Searching for the best lower bound from a fixed number of operators: the π electrons of the molecule ClC1=C[SiH]=C1 with its Si–H7 bond stretched to 2.20 Å

The molecule C₃H₃ClSi (SMILES ClC1=C[SiH]=C1, with its heavy atoms numbered from the left), with its Si–H7 bond stretched from 1.45 to 2.20 Å. Bond lengths in Å: C2–C3 1.35; Si–C5 1.78. We keep 6 electrons in 5 delocalized RHF/6-31G* orbitals, named by their main parts, and freeze the other 46. Filled in the mean field: 1 = p(Cl) + p(C2) + p(C3), 2 = p(Cl) − p(C2) − p(C3) − p(Si) − p(C5), 3 = p(C3) − p(Si) − p(C5). Empty: 4 = p(C2) − p(Si) + p(C5), 5 = p(C2) − p(C3) + p(Si) − p(C5).

Let a_p and b_p remove an up and a down electron from orbital p, and E_pq = a_p†a_q + b_p†b_q. Then H = Σ h_pq E_pq + ½ Σ (pq|rs) (E_pq E_rs − δ_qr E_ps) is defined by these rounded integrals, with h_pq = h_qp and (pq|rs) = (qp|rs) = (rs|pq). Any others are set to zero. That can drop small repulsion integrals, apart from their mean field, which we add to h. With that and the rounding, this H is only a model of the active space. Energies are in millihartree.
h11 = −1878, h22 = −1732, h33 = −1526, h44 = −1342, h55 = −1421, h12 = 38, h13 = −45, h14 = −94, h15 = −80, h23 = 52, h24 = 110, h25 = 25, h34 = 86, h35 = −77, h45 = −159
(11|11) = 364, (11|22) = 319, (11|33) = 244, (11|44) = 221, (11|55) = 305, (22|22) = 305, (22|33) = 271, (22|44) = 244, (22|55) = 304, (33|33) = 335, (33|44) = 287, (33|55) = 332, (44|44) = 315, (44|55) = 293, (55|55) = 411
(12|12) = 110, (13|13) = 32, (14|14) = 24, (15|15) = 41, (23|23) = 61, (24|24) = 39, (25|25) = 41, (34|34) = 39, (35|35) = 75, (45|45) = 65
(11|12) = 51, (11|13) = 12, (11|14) = 18, (11|15) = 20, (11|23) = −34, (11|24) = −43, (11|25) = −30, (11|34) = −11, (11|35) = 22, (11|45) = 57, (22|12) = 14, (22|13) = 8, (22|14) = 11, (22|15) = 4, (22|23) = −19, (22|24) = −27, (22|25) = −7, (22|34) = −18, (22|35) = 13, (22|45) = 33, (33|12) = −71, (33|13) = 7, (33|14) = 21, (33|15) = −3, (33|23) = 15, (33|24) = −11, (33|25) = 35, (33|34) = −37, (33|35) = 15, (44|12) = −60, (44|14) = 11, (44|15) = 16, (44|23) = 24, (44|24) = 11, (44|25) = 4, (44|34) = 6, (44|35) = 9, (44|45) = −17, (55|12) = −73, (55|13) = 39, (55|14) = 39, (55|15) = 34, (55|23) = −29, (55|24) = −25, (55|25) = 8, (55|34) = −29, (55|35) = 8, (55|45) = 63
(12|13) = −21, (12|14) = −19, (12|15) = −17, (12|23) = −9, (12|24) = −16, (12|25) = −26, (12|34) = 11, (12|35) = 8, (13|15) = 7, (13|23) = −39, (13|24) = 10, (13|25) = 3, (13|34) = 3, (13|35) = −31, (13|45) = 34, (14|15) = 22, (14|23) = 9, (14|24) = −23, (14|25) = −8, (14|34) = −10, (14|35) = 29, (14|45) = 12, (15|24) = −13, (15|25) = −30, (15|34) = 15, (15|35) = 23, (15|45) = 23, (23|24) = −10, (23|34) = −6, (23|35) = 45, (23|45) = −49, (24|25) = 13, (24|34) = 19, (24|35) = −42, (24|45) = −12, (25|34) = −25, (25|35) = −20, (25|45) = −15, (34|35) = −15, (35|45) = −17

E₀ is the lowest energy of this finite-basis H for 6 electrons with total spin 0. ⟨H⟩ is linear in the moments γ_pq = ⟨E_pq⟩ and Γ(pq|rs) = ⟨E_pq E_rs⟩ − δ_qr γ_ps, the spin-free one- and two-electron reduced density matrices (RDMs). As H is real, we can take the state to be real, with γ_pq = γ_qp and Γ(pq|rs) = Γ(rs|pq) = Γ(qp|sr). Minimizing ⟨H⟩ over all values of the moments that meet a chosen set of necessary conditions is a semidefinite program, and gives a lower bound (the variational 2-RDM method, or bootstrap).

Our operators are the excitations E_pq, the triplet excitations M_pq = √6 b_p†a_q, the singlet pairs S_pq = b_q a_p + b_p a_q, the triplet pairs T_pq = √6 a_q a_p, the hole pairs S† and T†, and c_p = √2 a_p and c†. The square roots only clear fractions. Averaging a state over all directions of its spin leaves γ and Γ unchanged, so we always do so, for trial states too. Then γ and Γ determine the averages of our operators' products. Normal ordering gives
⟨E_pq†E_rs⟩ = δ_pr γ_qs + Γ(qp|rs)
⟨M_pq†M_rs⟩ = 3δ_pr γ_qs − Γ(qp|rs) − 2Γ(qs|rp)
⟨S_pq†S_rs⟩ = Γ(pr|qs) + Γ(ps|qr)
⟨T_pq†T_rs⟩ = Γ(pr|qs) − Γ(ps|qr)
For holes, add 2δ_pq w_rs + 2δ_rs w_pq − δ_ps w_rq − δ_rq w_ps to each Γ(pq|rs), where w = δ − γ.

The N-representability conditions that we impose are:
- Sum rules, two for the number of electrons and one for the total spin: Σ γ_pp = 6, Σ_r Γ(pq|rr) = 5γ_pq and Σ_r Γ(pr|rq) = −γ_pq.
- Box bounds: 0 ≤ γ_pp ≤ 2, 0 ≤ Γ(pp|qq) ≤ 4, and any other γ is within ±1 and Γ within ±2.
- ⟨A†A⟩ ≥ 0 for each single operator A above.
- The square O†O has ⟨O†O⟩ ≥ 0 for every real combination O of the operators in a chosen basis, so that their moment matrix ⟨A†B⟩ is positive semidefinite. It has a block for each type of operator, and the constant 1 counts as type E. Complete blocks give the P (S, T), Q (S†, T†) and G (E, M) conditions.

This H is small enough to diagonalize, so we do that first. To make a trial state, we take the main kets of the exact lowest state, and optimize and round their amplitudes. This trial state, which we don't normalize, gives an upper bound. In its kets, pq creates the singlet pair a_p†b_q† + a_q†b_p†, and pp creates a_p†b_p†.
ψ = 200|11 22 33⟩ − 51|11 22 44⟩ + 35|11 22 34⟩ − 18|11 22 55⟩ − 13|11 23 45⟩ − 12|11 33 44⟩ + 10|11 23 44⟩ − 10|11 33 55⟩ − 8|12 33 55⟩ + 8|13 22 45⟩ − 8|22 33 55⟩ + 7|11 44 55⟩ + 7|13 22 55⟩ − 6|11 23 55⟩ + 6|11 24 35⟩ − 6|12 33 44⟩ + 5|11 22 35⟩ + 5|12 44 55⟩ − 5|22 33 44⟩ − 4|14 22 35⟩ − 4|22 33 45⟩ + 4|22 44 55⟩ + 3|11 22 45⟩ − 3|11 33 45⟩ − 3|11 34 55⟩ − 3|12 33 45⟩ − 2|11 25 33⟩ − 2|12 34 55⟩ − 2|13 22 44⟩ − 2|22 34 55⟩
Its energy is U ≈ −6389.054, and its correlation energy, counted from its first ket, is 51. The orbitals hold 1.98, 1.95, 1.78, 0.22 and 0.08 electrons, each rounded separately. By the gap we mean U minus the lower bound, and by a gain or loss a rise or fall of the lower bound. We also solve with complete blocks beforehand, and use that bound and E₀ to judge our progress and decide when to stop.

We start with the operators that act only within orbitals {1} or {2, 3, 4, 5}:
Complete blocks: c, c†
Block E: all but E12, E13, E14, E15, E21, E31, E41 and E51
Block M: all but M12, M13, M14, M15, M21, M31, M41 and M51
Block S: all but S12, S13, S14 and S15
Block S†: all but S12†, S13†, S14† and S15†
Block T: all but T12, T13, T14 and T15
Block T†: all but T12†, T13†, T14† and T15†
The bound is then −10737.

We may add 9 operators, and want the smallest gap. We first choose them greedily. At each step we look for single operators or small groups that would rule out the current minimizer, and shortlist them, mainly by cheap estimates that use ψ. We try each candidate by solving again, and keep the one that raises the bound most per operator. Those that we show or work through are picked afterwards: the winner, and a sample that favours large gains and violations. Choices are made before rounding, and ties or very near ties are broken arbitrarily. Gains, losses and computed bounds follow from the rounded gaps, so a very small gain or loss shows as zero. Moments, matrix entries, weights and other diagnostics are each rounded from unrounded values, so they can disagree in the last digits, or show as zero when small. Numbers are computed in floating point unless they are called proved. Proved bounds are rounded outwards, and the windows between them come from the printed numbers, as do percentages. By the minimizer we mean the optimal moments, taken near their analytic centre if they aren't unique.

The dual solution is a certificate: it writes ⟨H⟩ as the bound plus nonnegative terms, such as weighted squares. A term's slack is its value in ψ, so the slacks add up to the gap and show where the bound, or ψ, falls short. In a tight certificate, an operator's square can therefore have a large weight only if the operator nearly annihilates ψ. A certificate's split into squares isn't unique, so squares that we quote in different places can come from different splits.

Step 1. The gap is 4348. We try 35 candidates, and show 8.
Terms with most slack, taking at most one from each block: 268(2 + Γ(11|12)) has 543; 194(2 + Γ(12|22)) has 393.
(a) The minimizer has Γ(15|55) = −2 (0.00 in ψ; coefficient 68 in ⟨H⟩, counting every term with this moment) and Γ(14|55) = −2 (−0.01 in ψ; coefficient 78 in ⟨H⟩). For A = M15, B = M45 and C = M55,
⟨A†A⟩ = 3γ55 − 2Γ(11|55) − Γ(15|51) = 0.07
⟨A†B⟩ = −2Γ(14|55) − Γ(15|54) = 6, ⟨B†B⟩ = 3γ55 − 2Γ(44|55) − Γ(45|54) = 0.04
⟨A†C⟩ = −3Γ(15|55) = 6, ⟨B†C⟩ = −3Γ(45|55) = 0.01, ⟨C†C⟩ = 3γ55 − 3Γ(55|55) = 0.06
So O = A − 0.7B − 0.7C has ⟨O†O⟩ = −17, against 0.1 in ψ.
Adding M15 would constrain Γ(13|35), Γ(13|45), Γ(12|25), Γ(15|25) and 20 more, whose box-bound terms have slack 137 + 132 + 120 + 115 + 1274 = 1778. It gains 1541.
(b) The minimizer has Γ(11|12) = −2 (0.03 in ψ; coefficient 102 in ⟨H⟩) and Γ(12|22) = −2 (0.02 in ψ; coefficient 28 in ⟨H⟩). For A = S12†, B = S11† and C = S22†,
⟨A†A⟩ = 2 − γ11 − γ22 + Γ(11|22) + Γ(12|21) = 0
⟨A†B⟩ = −2γ12 + 2Γ(11|12) = −4.27, ⟨B†B⟩ = 4 − 4γ11 + 2Γ(11|11) = 0.12
⟨A†C⟩ = −2γ12 + 2Γ(12|22) = −4.27, ⟨B†C⟩ = 2Γ(12|12) = −0.07, ⟨C†C⟩ = 4 − 4γ22 + 2Γ(22|22) = 0.22
So O = A + 0.7B + 0.7C has ⟨O†O⟩ = −12, against less than 0.1 in ψ.
Adding S12† would constrain Γ(11|12), Γ(12|22), Γ(13|23), Γ(12|25) and 12 more, whose box-bound terms have slack 543 + 393 + 157 + 120 + 547 = 1760. It gains 1711.
(c) The minimizer has Γ(13|25) = −2 (−0.01 in ψ; coefficient 6 in ⟨H⟩). For A = T12† and B = T35†,
⟨A†A⟩ = 6 − 3γ11 − 3γ22 + Γ(11|22) − Γ(12|21) = 0
⟨A†B⟩ = Γ(13|25) − Γ(15|23) = −2, ⟨B†B⟩ = 6 − 3γ33 − 3γ55 + Γ(33|55) − Γ(35|53) = 0.26
So O = A + 0.9B has ⟨O†O⟩ = −3.4, against 0.42 in ψ.
Adding T12† would constrain Γ(12|25), Γ(12|24), Γ(15|24), Γ(15|22) and 7 more, whose box-bound terms have slack 120 + 62 + 51 + 48 + 181 = 462. It gains 1.
Gains from other candidates: E12, E15 and E21 → 2493; E13 → 1054; M21 → 1519; M31 → 1010; S12 → 1163.
We keep S12†. To see why S12† and S55† go together, note that S12†|12 33 55⟩ = −S55†|11 22 33⟩. These kets have amplitudes −8 and 200 in ψ, so they cancel in S12† − 0.04 S55†. Its square averages to 0.0053 in ψ, against 0.013 for S12† alone. The new certificate has S12† in the square of S12† + 0.28 S11† + 0.21 S22† − 0.07 S33† − 0.05 S55† + …, with weight 276, and its cross terms with S12† supply all of the coefficient −78 of Γ(13|23) in ⟨H⟩.

Step 2. The gap is 2637. We try 31 candidates.
Slack in each block or other part of the certificate, leaving out any that rounds to zero: box bounds 2616, single operators 4, E 5, M 5, S 2, S† 3, T† 1, c† 1.
Terms with most slack: 68(2 + Γ(13|54)) has 134; 68(2 + Γ(13|45)) has 132; 63(2 − Γ(13|35)) has 125.
The off-diagonal moments that lower the minimizer's energy most, relative to ψ, are Γ(12|55) = 2 (0.04 in ψ; coefficient −146 in ⟨H⟩), Γ(13|32) = 2 (−0.04 in ψ; coefficient −78 in ⟨H⟩) and Γ(14|55) = −2 (−0.01 in ψ; coefficient 78 in ⟨H⟩).
As a check, we then solve for each operator not yet in block E, with these gains: E12 → 475; E13 → 829; E14 → 663; E15 → 795; E21 → 470; E31 → 809; E41 → 581; E51 → 665.
And for each not yet in block M: M12 → 493; M13 → 886; M14 → 825; M15 → 1190; M21 → 520; M31 → 787; M41 → 606; M51 → 880.
And for each not yet in block S: S12 → 4; S13 → 583; S14 → 541; S15 → 1002.
And for each not yet in block S†: S13† → 627; S14† → 581; S15† → 981.
And for each not yet in block T: T12 → 90; T13 → 7; T14 → 53; T15 → 8.
And for each not yet in block T†: T12† → 118; T13† → 20; T14† → 67; T15† → 9.
The best of these is also the best of our candidates. We keep M15. Note that M15|13 22 45⟩ = M43|11 22 33⟩ and M15|14 22 35⟩ = −M43|11 22 33⟩. In ψ, |13 22 45⟩, |14 22 35⟩ and |11 22 33⟩ have amplitudes 8, −4 and 200, so they cancel in M15 − 0.06 M43. Its square averages to 0.031 in ψ, against 0.050 for M15 alone. The new certificate has M15 in the square of M15 + 0.17 M22 + 0.15 M33 − 0.12 M43 − 0.12 M35 + …, with weight 118, and its cross terms with M15 supply 55 of the coefficient 78 of Γ(13|55) in ⟨H⟩.

Step 3. The gap is 1447. We try 30 candidates, and show 9.
Terms with most slack: 68(2 + Γ(13|54)) has 134; 62(2 − Γ(13|53)) has 124; 58(2 + Γ(14|53)) has 117.
(a) The minimizer has Γ(11|13) = −2 (0.00 in ψ; coefficient 24 in ⟨H⟩) and Γ(14|43) = 2 (−0.01 in ψ; coefficient −20 in ⟨H⟩). For A = M31, B = M11 and C = M44,
⟨A†A⟩ = 3γ11 − 2Γ(11|33) − Γ(13|31) = 0.77
⟨A†B⟩ = −3Γ(11|13) = 6, ⟨B†B⟩ = 3γ11 − 3Γ(11|11) = 0.07
⟨A†C⟩ = −Γ(13|44) − 2Γ(14|43) = −6, ⟨B†C⟩ = −Γ(11|44) − 2Γ(14|41) = −0.02, ⟨C†C⟩ = 3γ44 − 3Γ(44|44) = 0.38
So O = A − 0.7B + 0.7C has ⟨O†O⟩ = −16, against 0.8 in ψ.
Adding M31 would constrain Γ(13|54), Γ(13|53), Γ(14|53), Γ(13|32) and 14 more, whose box-bound terms have slack 134 + 124 + 117 + 63 + 366 = 804. It gains 560.
(b) The minimizer has Γ(12|52) = 2 (0.00 in ψ; coefficient −52 in ⟨H⟩). For A = S15† and B = S22†,
⟨A†A⟩ = 2 − γ11 − γ55 + Γ(11|55) + Γ(15|51) = 0
⟨A†B⟩ = 2Γ(12|52) = 4, ⟨B†B⟩ = 4 − 4γ22 + 2Γ(22|22) = 0.02
So O = A − B has ⟨O†O⟩ = −8.0, against 0.03 in ψ.
Adding S15† would constrain Γ(13|54), Γ(13|53), Γ(14|53), Γ(12|52) and 6 more, whose box-bound terms have slack 134 + 124 + 117 + 104 + 247 = 726. It gains 631.
(c) The minimizer has Γ(14|53) = −2 (0.02 in ψ; coefficient 58 in ⟨H⟩) and Γ(12|33) = 2 (0.04 in ψ; coefficient −142 in ⟨H⟩). For A = M13, B = M23 and C = M45,
⟨A†A⟩ = 3γ33 − 2Γ(11|33) − Γ(13|31) = 0.16
⟨A†B⟩ = −2Γ(12|33) − Γ(13|32) = −6, ⟨B†B⟩ = 3γ33 − 2Γ(22|33) − Γ(23|32) = 0.12
⟨A†C⟩ = −Γ(13|54) − 2Γ(14|53) = 6, ⟨B†C⟩ = −Γ(23|54) − 2Γ(24|53) = 0.03, ⟨C†C⟩ = 3γ55 − 2Γ(44|55) − Γ(45|54) = 0.05
So O = A + 0.7B − 0.7C has ⟨O†O⟩ = −17, against 0.1 in ψ.
Adding M13 would constrain Γ(13|54), Γ(13|53), Γ(14|53), Γ(13|32) and 14 more, whose box-bound terms have slack 134 + 124 + 117 + 63 + 366 = 804. It gains 646.
Gains from other candidates: E13 → 557; E41 → 365; M12 → 547; M14 → 621; T13 → 19; T12† → 107.
We keep M13. Since M13 puts an electron into the nearly full orbital 1, it nearly annihilates ψ, and its square averages to only 0.033 there. The new certificate has M13 in the square of M13 − 0.55 M45 + 0.55 M22 + 0.39 M35 + …, with weight 26, and its cross terms with M13 supply all of the coefficient 58 of Γ(14|53) in ⟨H⟩.

Step 4. The gap is 801. We try 29 candidates, and show 13.
Slack by part: box bounds 738, single operators 1, E 6, M 32, S 4, S† 13, T† 1, c† 6.
Terms with most slack: 52(2 − Γ(12|52)) has 104; 39(2 + Γ(13|54)) has 77; 32(2 − Γ(12|42)) has 64.
(a) The minimizer has Γ(12|24) = 2 (0.00 in ψ; coefficient −32 in ⟨H⟩), γ11 = 1.84, γ14 = 0.38, γ44 = 0.41, Γ(12|21) = −1.72 and Γ(24|42) = −0.28. For O = E21 − E24,
⟨O†O⟩ = [γ11 + Γ(12|21)] + [γ44 + Γ(24|42)] − 2[γ14 + Γ(12|24)] = 0.12 + 0.13 − 4.76 = −4.51, against 0.10 in ψ.
Adding E21 would constrain Γ(12|52), Γ(12|42), Γ(12|34), Γ(12|32) and Γ(12|24), whose box-bound terms have slack 104 + 64 + 44 + 36 + 31 = 279. It gains 393.
(b) The minimizer has Γ(14|32) = −2 (0.00 in ψ; coefficient 18 in ⟨H⟩), Γ(12|34) = −2 (0.00 in ψ; coefficient 22 in ⟨H⟩), Γ(11|22) = 3.58, Γ(33|44) = 0.30 and Γ(34|43) = 0.02. For O = M21 − M34,
⟨O†O⟩ = [3γ11 − 2Γ(11|22) − Γ(12|21)] + [3γ44 − 2Γ(33|44) − Γ(34|43)] + 2[Γ(12|34) + 2Γ(14|32)] = 0.08 + 0.61 − 12.00 = −11.31, against 0.5 in ψ.
Adding M21 would constrain Γ(12|52), Γ(12|42), Γ(15|42), Γ(12|34) and 9 more, whose box-bound terms have slack 104 + 64 + 52 + 44 + 216 = 480. It gains 439.
(c) The minimizer has Γ(14|54) = −2 (0.00 in ψ; coefficient 24 in ⟨H⟩) and Γ(14|34) = 2 (0.02 in ψ; coefficient −20 in ⟨H⟩). For A = M41, B = M34 and C = M54,
⟨A†A⟩ = 3γ11 − 2Γ(11|44) − Γ(14|41) = 4.60
⟨A†B⟩ = −3Γ(14|34) = −6, ⟨B†B⟩ = 3γ44 − 2Γ(33|44) − Γ(34|43) = 0.60
⟨A†C⟩ = −3Γ(14|54) = 6, ⟨B†C⟩ = −Γ(34|45) − 2Γ(35|44) = 0.07, ⟨C†C⟩ = 3γ44 − 2Γ(44|55) − Γ(45|54) = 0.78
So O = A + 0.9B − 0.9C has ⟨O†O⟩ = −16, against 6.0 in ψ.
Adding M41 would constrain Γ(13|54), Γ(15|54), Γ(14|54), Γ(12|34) and 8 more, whose box-bound terms have slack 77 + 54 + 48 + 44 + 180 = 403. It gains 251.
Gains from other candidates: E12 → 391; E13 → 168; E51 → 110; M12 → 413; M14 → 355; S13 → 165; S15 → 289; S13† → 220; T13† → 75; T15† → 99.
We keep M21. Since M21 puts an electron into the nearly full orbital 2, it nearly annihilates ψ, and its square averages to only 0.13 there. The new certificate has M21 in the square of M21 − 0.26 M24 + 0.24 M33 + 0.21 M52 + …, with weight 42, and its cross terms with M21 supply all of the coefficient −52 of Γ(12|52) in ⟨H⟩.

In tables, O combines the new operators, and perhaps some already in the basis, so that its square has a negative average at the minimizer.

Steps 5 to 9, showing only what we keep:
step | gap | add | O | ⟨O†O⟩ | in ψ | gain
5 | 362 | M14 | M14 − M45 | −12 | 0.1 | 283
6 | 78.8 | M12 | M12 + M25 | −1.3 | 0.14 | 24.8
7 | 54.0 | S13† | S13† + 0.3 S45† − 0.1 S44† | −0.16 | 0.11 | 15.6
8 | 38.4 | E41 | E35 + 0.4 E41 | −0.25 | 0.23 | 14.5
9 | 23.89 | E31 | E45 + 0.8 E31 − 0.6 E35 | −0.22 | 0.15 | 7.96

With 9 operators added, the bound is −6404.98 and the gap is 15.93.

Later choices can make earlier ones redundant, so we next try swaps. We take out each of the added operators in turn, try up to 20 likely others in its place, and list the best of them. For up to seven rounds we make the best swap, unless it gains very little. After the first round, a table may show only the best swap and a random sample of the others.

Swap 1. The gap is 15.93.
Off the diagonal, the energy is lowered most by γ34 = 0.15 (0.22 in ψ; coefficient 172 in ⟨H⟩), Γ(35|35) = −0.22 (−0.16 in ψ; coefficient 75 in ⟨H⟩), Γ(14|35) = −0.22 (−0.14 in ψ; coefficient 58 in ⟨H⟩) and Γ(11|24) = 0.04 (−0.02 in ψ; coefficient −86 in ⟨H⟩).
take out | gap without it | put in | gap then
E31 | 23.89 | E13 | 16.44
E41 | 27.63 | E15 | 18.26
M12 | 38.0 | E12 | 21.33
M13 | 91.2 | S15† | 37.6
M14 | 62.1 | S15† | 22.39
M15 | 203.5 | E15 | 19.53
M21 | 17.78 | E15 | 12.18
S12† | 34.9 | E51 | 26.66
S13† | 31.1 | S13 | 23.54
Without M21, the minimizer has Γ(15|42) = 0.087 (−0.01 in ψ; coefficient −26 in ⟨H⟩), Γ(24|42) = −0.26 (−0.18 in ψ; coefficient 39 in ⟨H⟩), γ33 = 1.68, γ44 = 0.33, γ55 = 0.123, Γ(15|35) = −0.10, Γ(15|51) = −0.105, Γ(24|35) = 0.20 and Γ(35|53) = 0.00. For O = E15 − 0.8 E24 + 0.2 E53,
⟨O†O⟩ = [γ55 + Γ(15|51)] + 0.64[γ44 + Γ(24|42)] + 0.04[γ33 + Γ(35|53)] − 1.6Γ(15|42) + 0.4Γ(15|35) − 0.32Γ(24|35) = 0.018 + 0.045 + 0.067 − 0.139 − 0.040 − 0.064 = −0.113, against 0.031 in ψ.
We swap M21 for E15.

Swap 2. The gap is 12.18.
Slack by part: E 4.9, M 4.4, S 0.4, S† 2.2, T† 0.3.
take out | gap without it | put in | gap then
E15 | 17.78 | S14† | 14.18
E31 | 18.38 | E13 | 13.45
E41 | 19.11 | E14 | 14.65
M12 | 199.8 | E12 | 16.65
M13 | 71.5 | E13 | 25.01
M14 | 31.9 | S15† | 13.78
M15 | 22.03 | S14† | 13.72
S12† | 30.2 | E51 | 23.13
S13† | 25.27 | S13 | 19.69
These swaps would gain very little, if anything, so we stop.

A greedy search favours the blocks that it has already opened. So for each block that lacks more than 5 operators at the start, we also try filling it first, and using the others only once it stops gaining. In both stages we undo any last steps that gain little per operator. These are the operators picked, with the gap after each:
Block E first: E21 → 2734; E13 → 1698; E15 → 797; E14 → 63.1; E12 → 43.2; E41 → 30.4; E51 → 19.35; E31 → 12.97; S12† → 9.72.
Block M first: M12 → 2774; M15 → 1401; M13 → 692; M14 → 110.0; M21 → 89.9; M41 → 83.3; M31 → 77.5; M51 → 73.5; S12† → 43.2.
We also try a beam search, with a tighter shortlist. It extends each basis by only its most promising candidates, and keeps the best four such bases of each size, counting those with equal gaps as one. It picks these, with the gap after each: E21 → 2734; M15 → 1368; E13 → 677; E14 → 131.9; E15 → 52.5; E12 → 37.8; E41 → 26.16; E51 → 15.20; S12† → 9.26.

We can also work downwards, by completing blocks and then repeatedly dropping the new operators that the certificate needs least, until few enough are left:
blocks completed | new operators | gap with them all | left after pruning | gap
all | 32 | 2.065 | E13, E14, E15, E41, E51, S14, S12†, S13†, T14† | 159.8

The best choice that we kept is E12, E13, E14, E15, E21, E41, E51, M15 and S12†, with a gap of 9.26 against the greedy 15.93. It has 3 operators in common with the greedy choice.

Completing every block, which gives all of P, Q and G, would leave a gap of 2.065. Adding the T1 and T2 conditions as well, ⟨O†O + OO†⟩ ≥ 0 for every cubic O, would leave 0.604.

The sum-of-squares certificate for the conditions that we chose, rounded to rational numbers and verified in exact arithmetic, proves E₀ ≥ −6398.32. These are some of its main squares:
weight | operator | slack
155 | E15 − 0.19 E25 − 0.16 E22 + 0.5 + … | 1.1
106 | E13 + 0.4 E54 + 0.36 E55 − 0.35 E12 + … | 0.9
96 | E25 + 0.47 E33 + 0.38 E55 − 1.2 + … | 0.5
87 | E35 − 0.62 E24 + 0.37 E23 − 0.33 E34 + … | 1.1
68 | E44 + 0.85 E33 + 0.66 E22 − 3.06 + … | 0.7
8.9 | M35 − 0.94 M24 − 0.64 M34 + 0.28 M44 + … | 0.5
The sum E33 + E44 counts the electrons in orbital 3 and orbital 4 together, and that number fluctuates much less than its parts: its variance is 0.058 in ψ, against 0.30 for E44 alone.

With the trial state, we have proved −6398.32 ≤ E₀ ≤ −6389.05, a window of 9.27, or 18% of ψ's correlation energy. Our earlier diagonalization gave E₀ ≈ −6389.66, so the lower bound is off by 8.66 and the upper by 0.61.